A Landau-level droplet of five spin-polarized fermions at L = 16 with V₁, V₃ and V₅ repulsion: bounds from smaller clusters

Five spin-polarized fermions in the plane are restricted to one Landau level, with orbitals of angular momentum 0, 1, 2, … and total angular momentum L = 16, which leaves 10 states. A pair of relative angular momentum m (odd) has the energy V_m = 1 at m = 1, 0.5 at m = 3, 0.25 at m = 5 and 0 beyond. Bound the least interaction energy E.

Bounds are rounded outwards (lower ones down, upper ones up), the certificate's constant down, and the first term of each S(x) up. Gaps come from the printed numbers.

The energy is Σ V_m n_m, where n_m ≥ 0 is the mean number of pairs with that m, so conditions on the n_m bound it from below. The m of the 10 pairs sum to 5/2 times the part of L that isn't in the centre of mass, so Σ m n_m ≤ 5·16/2 = 40, a mean m ≤ 4. The optimum, on the convex hull of V_m, is n₃ = 7.5 and n₇ = 2.5, with V₃ = 0.5 and V₇ = 0, so E ≥ 7.5·0.5 + 2.5·0 → 3.75.

The guiding-centre structure factor at wave number √x is a mean square. Averaged over directions, that says S(x) = 2.5 exp(x/2) + Σ n_m L_m(x) ≥ 0, with Laguerre's L_m. With the first term rounded up, that optimum has S(0.8) ≈ 3.73 + 7.5·(−0.525) + 2.5·(−0.324) ≈ −1.0. Imposing it at 19 points up to x = 5 gives 4.05, at n₁ ≈ 1.24, n₃ ≈ 5.65 and n₇ ≈ 3.12 (rounded afterwards). The rounded certificate is V_m ≥ 1.0772 − 0.14 m + 0.3 L_m(0.8) for m = 1, 3, …, 15, so E ≥ 10·1.0772 − 0.14·40 − 0.3·3.73 ≥ 4.05.

Clusters give another bound. Let e_k(M) be the least energy of k particles with angular momentum M. Any k of the five have the same energy per pair as the whole, and a mean internal M ≤ 16(k − 1)/4, so the lower convex hull of e_k over all M ≤ 16 bounds that energy. Only M near the mean are listed, but the hull also takes in the others, bounded by diagonalization or by the hull for k − 1.
k = 3, mean M ≤ 8: for M = 3 to 13, e₃ ≥ 2.625, 2.625, 2.1093, 1.6406, 1.6289, 1.3359, 0.9606, 0.9606, 0.812, 0.4657, 0.4657. The one internal state at M = 6 has (9 V₁ + 30 V₃ + 9 V₅)/16. The hull rests on M = 6 and 9, so E ≥ (10/3)·[(1/3)·1.6406 + (2/3)·0.9606] ≥ 3.95.
k = 4, mean M ≤ 12: for M = 7 to 16, e₄ ≥ 4.6562, 4.0624, 3.6093, 3.1435, 3.1435, 2.7192, 2.4546, 2.0823, 2.0823, 1.9613. The hull rests on M = 10 and 14, so E ≥ (10/6)·[(1/2)·3.1435 + (1/2)·2.0823] ≥ 4.35.

From above, the best single configuration, in the orbitals 1, 2, 3, 4, 6, has n₁, n₃, …, n₁₅ ≈ 3.15, 2.75, 2.30, 1.31, 0.49, 0, 0, 0 and, from all its unrounded n_m, E ≤ 5.10. Diagonalization gives 2.82, 2.96, 2.39, 1.32, 0.49, 0.01, 0, 0 and E ≤ 4.90, with one unit of L in the centre of mass.
bound | largest matrix | E ≥ | gap/4.90 | time
pairs | 1 | 3.75 | 23% | –
pairs and S(x) | 1 | 4.05 | 17% | 1 ms
k = 3 | 16 | 3.95 | 19% | 10 ms
k = 4 | 23 | 4.35 | 11% | 7 ms

For L = 13 to 18, the best of these methods, rerun at each L, put E in [5.39, 5.83], [5.01, 5.38], [4.68, 4.90], [4.35, 4.90], [4.02, 4.58], [3.69, 4.14]. So it falls strictly on reaching L = 14 and 15, where the lowest state can't be a centre-of-mass excitation.